BeC₆³⁹⁺ as a centred hexagon: a two-sided bound from Temple's inequality, with the next level bounded by Sturmians

An electron moves around these fixed nuclei, with positions (x, y, z) in bohr:
  1: charge 4 at (0, 0, 0)
  2: charge 6 at (0.24, 0, 0)
  3: charge 6 at (0.12, 0.208, 0)
  4: charge 6 at (−0.12, 0.208, 0)
  5: charge 6 at (−0.24, 0, 0)
  6: charge 6 at (−0.12, −0.208, 0)
  7: charge 6 at (0.12, −0.208, 0)
E is the ground-state energy. In atomic units, without the constant repulsion between the nuclei, H = −∇²/2 + V, where V is the sum over the nuclei of −(charge)/(distance from the nucleus). Write Δ for ∇².
A variational calculation with many Gaussians gives E ≈ −148.76 (computed). It guides the search, but the proof does not rely on it. The task is to bound E from both sides, without a basis set. Proved bounds are rounded outwards at each step, and the window comes from the printed bounds.

Let E₁ be the next level among states that are even in x, y and z, as the lowest one is. On these states (H − E)(H − E₁) ≥ 0, as no level lies between. For a trial state with mean ⟨H⟩ < E₁ and variance σ² = ⟨H²⟩ − ⟨H⟩², that gives
  ⟨H⟩ − σ²/(E₁ − ⟨H⟩) ≤ E ≤ ⟨H⟩ (Temple's inequality).
E₁ may be replaced by a proved lower bound that is still above ⟨H⟩, but not by a variational estimate, which is too high. So first bound E₁ from below.

Let T = (k² − ∇²)/2. By the Birman–Schwinger principle, H has as many levels below −k²/2 as −kT⁻¹V has eigenvalues above k. For one nucleus of charge Z, that operator's eigenvalues are Z/n, and its eigenfunctions are the Sturmians of shell n, which are hydrogen-like orbitals that all have the exponent k. Keep the shells n ≤ N on each nucleus, and raise its other eigenvalues to Z/(N + 1). In the inner product ⟨f|T|g⟩, that gives
  −kT⁻¹V ≤ C + F,
where the number C is the sum of Z/(N + 1) over the nuclei, and F is the sum of Z(1/n − 1/(N + 1)) times the projection on each shell that is kept. F has finite rank, so its eigenvalues are those of a small matrix of the Sturmians' overlaps. These are polynomials times exponentials, such as (1 + kR) exp(−kR) for two 1s Sturmians a distance R apart. If C plus F's second largest eigenvalue on these states is at most k, then E₁ ≥ −k²/2. Each step tries one more shell on each group of nuclei, up to N = 3, and keeps the best if it gains enough. Here are the smallest such k, rounded up, as shells are added, where N is listed for the groups of nuclei {1} and {2, 3, 4, 5, 6, 7}:
  N | size of the matrix | C | k | F's two largest eigenvalues | −k²/2, rounded down
  1, 1 | 3 | 20.000 | 23 | 3.182, 2.920 | −265
  2, 1 | 4 | 19.333 | 22.3 | 3.293, 2.908 | −249
  1, 2 | 8 | 14.000 | 17.9 | 5.111, 3.868 | −161 (kept)
  2, 2 | 9 | 13.333 | 17.2 | 5.641, 3.857 | −148
  1, 3 | 18 | 11.000 | 15.7 | 7.799, 4.682 | −124 (kept)
  2, 3 | 19 | 10.333 | 15.1 | 8.704, 4.687 | −115 (kept)
  3, 3 | 22 | 10.000 | 14.9 | 9.166, 4.863 | −112 (kept)
At k = 14.9, the condition was verified in interval arithmetic, which proves E₁ ≥ −112.

Terms that are alike share a coefficient, and are written as sums:
  Σ is over all the nuclei
  Σ_A is over nucleus 1
  Σ_K is over the pairs (1, 2), (1, 3), (1, 4), (1, 5), (1, 6) and (1, 7), 0.24 apart
  Σ_L is over the pairs (2, 3), (2, 7), (3, 4), (4, 5), (5, 6) and (6, 7), 0.24 apart
  Σ_T is over the triples (1, 2, 3), (1, 2, 7), (1, 3, 4), (1, 4, 5), (1, 5, 6) and (1, 6, 7)
Inside a sum, a, b and d are the electron's distances from the first, second and third nucleus. So |∇a| = 1 and Δa = 2/a, and c = ∇a·∇b is the cosine of the angle between the directions to the two nuclei. Also r² = x² + y² + z².

Now take ψ = P, with P a combination of Slater-like functions, so that Hψ = VP − ΔP/2. The variance is the mean square of Hψ/ψ − ⟨H⟩, the deviation of the local energy. The tables of regions show where that is large, but do not steer the search. Each round scans a fixed list of functions, with exponents and constants sized from the variational calculation, skipping any that are nearly combinations of those in use. Of the candidates that do not raise ⟨H⟩ too far, it keeps the one that gives the least σ². The others shown are sampled afterwards, favouring a low σ² or ⟨H⟩ but leaving out near-ties with the one kept. These rounds are only computed, and the last state is then treated rigorously.

Using the computed E, draw an exponent at random near 0.9√(−2E), and round it. Start with equal orbitals on all the nuclei, P = Σ(exp(−15a)).
Then ⟨H⟩ ≈ −132.3 and σ² ≈ 9900. Temple's correction is about 9900/20 ≈ 500.

Round 1. The variance comes from these regions:
  region | probability | share of σ² | mean deviation there
  within 0.1 of nucleus 1 | 9% | 16% | 16
  within 0.1 of nucleus 2, 3, 4, 5, 6 or 7 | 41% | 73% | 46
  elsewhere | 50% | 11% | −41
Some of the candidates have these Laplacians:
  f = Σ_A(a² exp(−15a)), Δf = Σ_A((6 − 90a + 225a²) exp(−15a)).
  f = exp(−15√(0.1 + r²)), Δf = (225r²/(0.1 + r²) + 15r²/((0.1 + r²)√(0.1 + r²)) − 45/√(0.1 + r²)) exp(−15√(0.1 + r²)).
  f = Σ_K((a² − b²) exp(−20a)), Δf = Σ_K((−120a + 40b²/a + 400a² − 400b² + 80bc) exp(−20a)).
With the coefficients that minimize σ² for each of the 79 candidates, the results include:
  function | its coefficient | ⟨H⟩ | σ²
  Σ_T(exp(−5a − 5b − 5d)) | 28 | −148.21 | 118
  Σ_A(a² exp(−15a)) | 380 | −142.85 | 973
  exp(−15√(0.1 + r²)) | 330 | −147.26 | 210
  Σ_T((a + b + d) exp(−5a − 5b − 5d)) | 18 | −147.94 | 91.6
  Σ_K((a² − b²) exp(−20a)) | 1.4 | −130.91 | 9120
Keep Σ_T((a + b + d) exp(−5a − 5b − 5d)). Rounded, P = Σ(exp(−15a)) + 20 Σ_T((a + b + d) exp(−5a − 5b − 5d)).
Then ⟨H⟩ ≈ −147.9 and σ² ≈ 94. Temple's correction is about 94/36 ≈ 2.6.

Round 2. The variance comes from these regions:
  region | probability | share of σ² | mean deviation there
  within 0.1 of nucleus 1 | 12% | 8% | −3
  within 0.1 of nucleus 2, 3, 4, 5, 6 or 7 | 21% | 31% | −8
  in between | 66% | 56% | 3
  over 0.3 from every nucleus | 1% | 5% | 18
Some of the candidates have these Laplacians:
  f = Σ_K((a − b) exp(−15a)), Δf = Σ_K((2/a − 2/b − 60 + 30b/a + 225a − 225b + 30c) exp(−15a)).
  f = Σ_L((a + b)² exp(−7.5a − 7.5b)), Δf = Σ_L((4(a + b)/a − 15(a + b)²/a + 4(a + b)/b − 15(a + b)²/b + 4(1 + c) − 60(1 + c)(a + b) + 112.5(1 + c)(a + b)²) exp(−7.5a − 7.5b)).
  f = Σ_K((b² − a²) exp(−20b)), Δf = Σ_K((40a²/b − 120b − 400a² + 80ac + 400b²) exp(−20b)).
  f = Σ_A(exp(−20a)), Δf = Σ_A((400 − 40/a) exp(−20a)).
  f = Σ_L(ab exp(−7.5a − 7.5b)), Δf = Σ_L((2a/b + 2b/a − 15a(2 + c) − 15b(2 + c) + 2c + 112.5ab(1 + c)) exp(−7.5a − 7.5b)).
  f = Σ_L(exp(−12a − 3b) + exp(−3a − 12b)), Δf = Σ_L((−24/a − 6/b + 153 + 72c) exp(−12a − 3b) + (−6/a − 24/b + 153 + 72c) exp(−3a − 12b)).
With the coefficients that minimize σ² for each of the 78 candidates, the results include:
  function | its coefficient | ⟨H⟩ | σ²
  Σ_K((a − b) exp(−15a)) | 0.25 | −147.91 | 82.6
  Σ_L((a + b)² exp(−7.5a − 7.5b)) | −26 | −148.57 | 38.1
  Σ_K((b² − a²) exp(−20b)) | 2.0 | −147.99 | 89.8
  Σ_T(exp(−5a − 5b − 5d)) | 8.0 | −148.64 | 34.8
  Σ_A(exp(−20a)) | −0.34 | −147.91 | 82.9
  Σ_L(ab exp(−7.5a − 7.5b)) | −230 | −148.58 | 28.9
  Σ_L(exp(−12a − 3b) + exp(−3a − 12b)) | 1.1 | −147.87 | 75.3
Keep Σ_L(ab exp(−7.5a − 7.5b)). Rounded, P = Σ(exp(−15a)) + 65 Σ_T((a + b + d) exp(−5a − 5b − 5d)) − 230 Σ_L(ab exp(−7.5a − 7.5b)).
Then ⟨H⟩ ≈ −148.58 and σ² ≈ 29. Temple's correction is about 29/37 ≈ 0.78.

Round 3. The variance comes from these regions:
  region | probability | share of σ² | mean deviation there
  within 0.1 of nucleus 1 | 14% | 4% | 1.1
  within 0.1 of nucleus 2, 3, 4, 5, 6 or 7 | 21% | 32% | −4
  in between | 64% | 58% | 1
  over 0.3 from every nucleus | 1% | 6% | within ±0.5
Some of the candidates have these Laplacians:
  f = z² exp(−15√(0.1 + r²))/(0.1 + r²), Δf = (2/(0.1 + r²) − 105z²/((0.1 + r²)√(0.1 + r²)) − 14z²/(0.1 + r²)² + 225r²z²/(0.1 + r²)² + 75r²z²/((0.1 + r²)²√(0.1 + r²)) + 8r²z²/(0.1 + r²)³) exp(−15√(0.1 + r²)).
  f = Σ_K(exp(−15b)/(0.2 + a)), Δf = Σ_K((−30/(b(0.2 + a)) + 225/(0.2 + a) − 2/(a(0.2 + a)²) + 30c/(0.2 + a)² + 2/(0.2 + a)³) exp(−15b)).
  f = Σ_L(exp(−10a − 10b)), Δf = Σ_L((−20/a − 20/b + 200 + 200c) exp(−10a − 10b)).
With the coefficients that minimize σ² for each of the 77 candidates, the results include:
  function | its coefficient | ⟨H⟩ | σ²
  z² exp(−15√(0.1 + r²))/(0.1 + r²) | −440 | −148.681 | 18.8
  Σ_T(exp(−5a − 5b − 5d)) | 8.9 | −148.678 | 12.7
  Σ_T(abd exp(−5a − 5b − 5d)) | no gain (meaning under about 1%)
  Σ_K(exp(−15b)/(0.2 + a)) | 0.86 | −148.604 | 25.2
  Σ_L((a + b)² exp(−7.5a − 7.5b)) | no gain
  Σ_L(exp(−10a − 10b)) | 7.0 | −148.634 | 20.3
Keep Σ_T(exp(−5a − 5b − 5d)). Rounded, P = Σ(exp(−15a)) + 45 Σ_T((a + b + d) exp(−5a − 5b − 5d)) − 160 Σ_L(ab exp(−7.5a − 7.5b)) + 9 Σ_T(exp(−5a − 5b − 5d)).
Then ⟨H⟩ ≈ −148.67 and σ² ≈ 13. Temple's correction is about 13/37 ≈ 0.35.

Round 4. The variance comes from these regions:
  region | probability | share of σ² | mean deviation there
  within 0.1 of nucleus 1 | 15% | 52% | 4
  within 0.1 of nucleus 2, 3, 4, 5, 6 or 7 | 21% | 18% | −2.8
  in between | 63% | 24% | 0.1
  over 0.3 from every nucleus | 1% | 6% | −2
Some of the candidates have these Laplacians:
  f = Σ_L((a − b)² exp(−7.5a − 7.5b)), Δf = Σ_L((4(a − b)/a − 15(a − b)²/a − 4(a − b)/b − 15(a − b)²/b + 4(1 − c) + 112.5(1 + c)(a − b)²) exp(−7.5a − 7.5b)).
  f = Σ_K(exp(−3a − 12b)), Δf = Σ_K((−6/a − 24/b + 153 + 72c) exp(−3a − 12b)).
  f = exp(−15√(0.03 + r²)), Δf = (225r²/(0.03 + r²) + 15r²/((0.03 + r²)√(0.03 + r²)) − 45/√(0.03 + r²)) exp(−15√(0.03 + r²)).
With the coefficients that minimize σ² for each of the 76 candidates, the results include:
  function | its coefficient | ⟨H⟩ | σ²
  Σ_L((a − b)² exp(−7.5a − 7.5b)) | −490 | −148.735 | 3.20
  Σ_K(exp(−3a − 12b)) | 12 | −148.747 | 1.53
  Σ_L((a + b)² exp(−7.5a − 7.5b)) | −490 | −148.735 | 3.20
  exp(−15√(0.03 + r²)) | −6.2 | −148.688 | 12.4
Keep Σ_K(exp(−3a − 12b)). Rounded, P = Σ(exp(−15a)) + 138 Σ_T((a + b + d) exp(−5a − 5b − 5d)) − 380 Σ_L(ab exp(−7.5a − 7.5b)) + 37 Σ_T(exp(−5a − 5b − 5d)) + 12.4 Σ_K(exp(−3a − 12b)).
Then ⟨H⟩ ≈ −148.747 and σ² ≈ 1.6. Temple's correction is about 1.6/37 ≈ 0.043.

Round 5. The variance comes from these regions:
  region | probability | share of σ² | mean deviation there
  within 0.1 of nucleus 1 | 14% | 10% | −0.4
  within 0.1 of nucleus 2, 3, 4, 5, 6 or 7 | 22% | 16% | −0.4
  in between | 63% | 62% | 0.2
  over 0.3 from every nucleus | 1% | 12% | 2
Some of the candidates have these Laplacians:
  f = Σ_K(exp(−15a)/(0.2 + b)), Δf = Σ_K((−30/(a(0.2 + b)) + 225/(0.2 + b) − 2/(b(0.2 + b)²) + 30c/(0.2 + b)² + 2/(0.2 + b)³) exp(−15a)).
  f = Σ_A(a³ exp(−15a)), Δf = Σ_A((12a − 120a² + 225a³) exp(−15a)).
  f = Σ_L(b² exp(−15a) + a² exp(−15b)), Δf = Σ_L((6 − 30b²/a + 225b² − 60bc) exp(−15a) + (6 − 30a²/b + 225a² − 60ac) exp(−15b)).
  f = Σ_K((a² − b²) exp(−40a)), Δf = Σ_K((−240a + 80b²/a + 1600a² − 1600b² + 160bc) exp(−40a)).
With the coefficients that minimize σ² for each of the 74 candidates, the results include:
  function | its coefficient | ⟨H⟩ | σ²
  Σ_K(exp(−15a)/(0.2 + b)) | −0.065 | −148.7488 | 1.36
  Σ_A(a³ exp(−15a)) | −1300 | −148.7533 | 0.905
  Σ_L(b² exp(−15a) + a² exp(−15b)) | 150 | −148.7513 | 1.11
  Σ_K((a² − b²) exp(−40a)) | 0.64 | −148.7479 | 1.46
Keep Σ_A(a³ exp(−15a)). Rounded, P = Σ(exp(−15a)) + 120 Σ_T((a + b + d) exp(−5a − 5b − 5d)) − 250 Σ_L(ab exp(−7.5a − 7.5b)) + 30 Σ_T(exp(−5a − 5b − 5d)) + 12 Σ_K(exp(−3a − 12b)) − 1300 Σ_A(a³ exp(−15a)).
Then ⟨H⟩ ≈ −148.753 and σ² ≈ 0.91. Temple's correction is about 0.91/37 ≈ 0.025.
One more round still finds a gain, but only five rounds were planned, so stop here.

For the last state kept, integration with interval arithmetic on boxes, with separate bounds at the nuclei and far away, gives −148.7553 ≤ ⟨H⟩ ≤ −148.7512 and σ² ≤ 0.915. Temple's correction is at most 0.915/36.7 ≤ 0.0250, which proves −148.7803 ≤ E ≤ −148.7512, a window of 0.029.